Building Bazley's bound for ¹A₁g, ³Eu and ¹Eu in two electrons on four charges 2/3 (square, R = 2.5 bohr)

Two electrons move in the continuum around fixed point charges: X(1), X(2), X(3) and X(4) go round a square of side R, where R = 2.5. In atomic units Ĥ = h₁ + h₂ + 1/r₁₂, with h = −∇²/2 − (2/3)/r_X(1) − (2/3)/r_X(2) − (2/3)/r_X(3) − (2/3)/r_X(4). Energies omit the Coulomb energy among the centres, 4·(4/9)/2.5 + 2·(4/9)/3.5355 ≈ 0.963. The point group is D4h, with X(1) at (1.77, 0, 0), X(2) at (0, 1.77, 0), X(3) at (−1.77, 0, 0) and X(4) at (0, −1.77, 0). In each of the sectors ¹A₁g (totally symmetric), ³Eu (transforming like x) and ¹Eu, the levels are E₀ ≤ E₁ ≤ …, with each multiplet counted once. Which configurations carry the lower bound on E₀?

Bounds are rounded outwards (lower ones down, upper ones up). Gaps and percentages come from the printed numbers.

The states of h below −0.171 are counted by the eigenvalues above 1 of its Birman–Schwinger kernel. Expanding that in 1540 Sturmians, with a bound on the rest, shows that eigenvalue number 30 is at most 0.956, so there are only 29: 5×a₁g + 5×eu + 4×a₂u + 2×b₁g + 2×b₂g + 2×eg + b₂u + b₁u. Gaussian orbitals |i⟩ approximate those, and 2×a₁g + b₁g + 2×eu + b₂g + eg more, marked °, allow for correlation. Bounds on their residuals prove h ≥ Σ eᵢ|i⟩⟨i| − 0.171(1 − P), where P projects on all 39. These are the main ones used below, with their radius about the centre of charge and their e:

orbital | √⟨r²⟩ | e
1a₁g | 2.01 | −1.0841
1eu | 2.63 | −0.7708
1a₂u | 3.23 | −0.5728
1b₁g | 3.44 | −0.4876
2a₁g | 4.6 | −0.4615
1b₂g | 4.3 | −0.3984
1eg | 4.7 | −0.3632
3a₁g | 4.7 | −0.3607
2eu | 5.9 | −0.3472
4a₁g | 8.4 | −0.2516
5eu | 10 | −0.2000
6a₁g° | 5.7 | −0.1299
7eu° | 5.7 | −0.0493

Without repulsion a configuration has its bare energy, the sum of its e. A state with an electron outside P is only known to lie above −1.0841 − 0.171 = −1.2551, a ceiling on every bound from these orbitals. Bazley's projection restores part of the repulsion: by Cauchy–Schwarz, 1/r₁₂ is at least the operator that is (Q r₁₂ Q)⁻¹ on a set Q of configurations and 0 elsewhere, so that replacement lowers every level. A bound is set either by an eigenvalue of the matrix inside Q or by something left outside. Q starts from the lowest configuration. Each later step adds the lowest one outside if that holds the bound down, and otherwise the one that gains most at that step. The first few give a certificate: with their bare energies D on a diagonal and a rounded matrix M ≥ Q r₁₂ Q, completing squares in D + M⁻¹ − x leaves as many negative ones as there are eigenvalues below x. That is done with the exact M⁻¹ and shown rounded, without terms under 0.0005, and rounding M and x can leave it a little below the table's row for the same configurations. The conclusions use each table's last row, and not these short certificates.

¹A₁g has 7·8/2 (a₁g⊗a₁g) + 7·8/2 (eu⊗eu) + 4·5/2 (a₂u⊗a₂u) + 3·4/2 (b₁g⊗b₁g) + 3·4/2 (b₂g⊗b₂g) + 3·4/2 (eg⊗eg) + 1·2/2 (b₂u⊗b₂u) + 1·2/2 (b₁u⊗b₁u) = 86 configurations. From above, 128 correlated Gaussians give −1.7449, which leaves 0.4233 to recover from bare (1a₁g)².

added to Q | its bare energy | bound set by | E₀ ≥ | recovered
(1a₁g)² | −1.0841 − 1.0841 = −2.1682 | Q's matrix | −1.7849 | 90.6%
(1eu)² | −0.7708 − 0.7708 = −1.5416 | Q's matrix | −1.7747 | 93.0%
1a₁g 2a₁g | −1.0841 − 0.4615 = −1.5456 | Q's matrix | −1.7682 | 94.5%
1a₁g 6a₁g° | −1.0841 − 0.1299 = −1.2140 | Q's matrix | −1.7657 | 95.1%
1a₁g 4a₁g | −1.0841 − 0.2516 = −1.3357 | Q's matrix | −1.7627 | 95.8%
(1a₂u)² | −0.5728 − 0.5728 = −1.1456 | Q's matrix | −1.7614 | 96.1%
1eu 2eu | −0.7708 − 0.3472 = −1.1180 | Q's matrix | −1.7605 | 96.3%
all 86 |  | Q's matrix | −1.7539 | 97.9%

For the first three, with x = −1.771:

rows of M | rows of M⁻¹, to four decimals | diagonal of D + M⁻¹ − x
2.62  −0.71  −0.67 | 0.4168  0.0808  0.0519 | 0.0196
−0.71  3.33  0.52 | 0.0808  0.3214  −0.0247 | 0.5508
−0.67  0.52  4.57 | 0.0519  −0.0247  0.2292 | 0.4546

The quadratic form is about 0.551(v₂ + 0.147v₁ − 0.045v₃)² + 0.454(v₃ + 0.122v₁)² + 0.0010v₁². Outside Q nothing is below 1a₁g 3a₁g at −1.4448, so E₀ ≥ −1.771, against the table's −1.7682.

³Eu has 7·7 (a₁g⊗eu) + 7·3 (eu⊗b₁g) + 7·3 (eu⊗b₂g) + 4·3 (a₂u⊗eg) + 3·1 (eg⊗b₂u) + 3·1 (eg⊗b₁u) = 109 configurations. From above, 128 correlated Gaussians give −1.5528, which leaves 0.3021 to recover from bare 1a₁g 1eu.

added to Q | its bare energy | bound set by | E₀ ≥ | recovered
1a₁g 1eu | −1.0841 − 0.7708 = −1.8549 | Q's matrix | −1.5735 | 93.1%
1eu 2a₁g | −0.7708 − 0.4615 = −1.2323 | Q's matrix | −1.5690 | 94.6%
1eu 1b₁g | −0.7708 − 0.4876 = −1.2584 | Q's matrix | −1.5674 | 95.2%
1a₁g 2eu | −1.0841 − 0.3472 = −1.4313 | Q's matrix | −1.5660 | 95.6%
1eu 6a₁g° | −0.7708 − 0.1299 = −0.9007 | Q's matrix | −1.5648 | 96.0%
1eu 4a₁g | −0.7708 − 0.2516 = −1.0224 | Q's matrix | −1.5632 | 96.6%
1a₁g 7eu° | −1.0841 − 0.0493 = −1.1334 | Q's matrix | −1.5622 | 96.9%
all 109 |  | Q's matrix | −1.5558 | 99.0%

For the first three, with x = −1.57:

rows of M | rows of M⁻¹, to four decimals | diagonal of D + M⁻¹ − x
3.57  −0.66  −0.40 | 0.2896  0.0367  0.0244 | 0.0047
−0.66  5.07  0.21 | 0.0367  0.2023  −0.0063 | 0.5400
−0.40  0.21  4.43 | 0.0244  −0.0063  0.2282 | 0.5398

The quadratic form is about 0.540(v₂ + 0.068v₁ − 0.012v₃)² + 0.540(v₃ + 0.046v₁)² + 0.0011v₁². Outside Q nothing is below 1a₁g 2eu at −1.4313, so E₀ ≥ −1.57, against the table's −1.5674.

¹Eu has 7·7 (a₁g⊗eu) + 7·3 (eu⊗b₁g) + 7·3 (eu⊗b₂g) + 4·3 (a₂u⊗eg) + 3·1 (eg⊗b₂u) + 3·1 (eg⊗b₁u) = 109 configurations. From above, 128 correlated Gaussians give −1.4279, which leaves 0.4270 to recover from bare 1a₁g 1eu.

added to Q | its bare energy | bound set by | E₀ ≥ | recovered
1a₁g 1eu | −1.0841 − 0.7708 = −1.8549 | Q's matrix | −1.4615 | 92.1%
1eu 1b₁g | −0.7708 − 0.4876 = −1.2584 | Q's matrix | −1.4564 | 93.3%
1a₁g 7eu° | −1.0841 − 0.0493 = −1.1334 | Q's matrix | −1.4538 | 93.9%
1eu 1b₂g | −0.7708 − 0.3984 = −1.1692 | Q's matrix | −1.4514 | 94.5%
1a₂u 1eg | −0.5728 − 0.3632 = −0.9360 | Q's matrix | −1.4501 | 94.8%
1a₁g 5eu | −1.0841 − 0.2000 = −1.2841 | Q's matrix | −1.4487 | 95.1%
1a₁g 2eu | −1.0841 − 0.3472 = −1.4313 | Q's matrix | −1.4475 | 95.4%
all 109 |  | Q's matrix | −1.4383 | 97.6%

For the first three, with x = −1.456:

rows of M | rows of M⁻¹, to four decimals | diagonal of D + M⁻¹ − x
2.55  −0.53  −0.37 | 0.4091  0.0607  0.0301 | 0.0102
−0.53  3.53  0.08 | 0.0607  0.2924  −0.0002 | 0.4900
−0.37  0.08  4.87 | 0.0301  −0.0002  0.2076 | 0.5302

The quadratic form is about 0.530(v₃ + 0.057v₁)² + 0.490(v₂ + 0.124v₁)² + 0.0010v₁². Outside Q nothing is below 1a₁g 2eu at −1.4313, so E₀ ≥ −1.456, against the table's −1.4538.

Taking out of the full Q every configuration with an orbital of one symmetry lowers the bounds by:

orbitals | ¹A₁g | ³Eu | ¹Eu
a₁g | 0.4143 (to bare (1a₁g)²) | 0.2991 (to bare 1a₁g 1eu) | 0.4166 (to bare 1a₁g 1eu)
eu | 0.0130 | 0.2991 (to bare 1a₁g 1eu) | 0.4166 (to bare 1a₁g 1eu)
b₁g | 0.0008 | 0.0026 | 0.0064
b₂g | 0.0004 | 0.0021 | 0.0050
a₂u | 0.0025 | 0.0009 | 0.0028
eg | 0.0005 | 0.0009 | 0.0028
b₂u | under 0.0001 | under 0.0001 | under 0.0001
b₁u | under 0.0001 | under 0.0001 | under 0.0001

The full bounds took 29 s. In the vector that attains each (uncertified), the slack comes from the projected repulsion and from replacing h by e. Those two parts reach from the unrounded bound up to that vector's own true energy, and so need not add up to the gap to the Gaussians' upper bound. That gap is also given relative to the ionization energy (the ion's ground energy, from a separate trial function, less this level's upper bound: −1.084 + 1.744 = 0.660 for ¹A₁g, −1.084 + 1.552 = 0.468 for ³Eu, −1.084 + 1.427 = 0.343 for ¹Eu).

sector | leading weights | true − projected repulsion | ⟨h₁ + h₂⟩ − bare | gap
¹A₁g | (1a₁g)² 0.934, (1eu)² 0.032, 1a₁g 2a₁g 0.025 | 0.3814 − 0.3705 = 0.0109 | 0.0013 | 0.0090 (1.4%)
³Eu | 1a₁g 1eu 0.972, 1a₁g 2eu 0.010, 1eu 2a₁g 0.0072 | 0.2852 − 0.2830 = 0.0022 | 0.0012 | 0.0030 (0.64%)
¹Eu | 1a₁g 1eu 0.878, 1a₁g 2eu 0.081, 1eu 1b₁g 0.018 | 0.3672 − 0.3549 = 0.0123 | 0.0022 | 0.0104 (3.0%)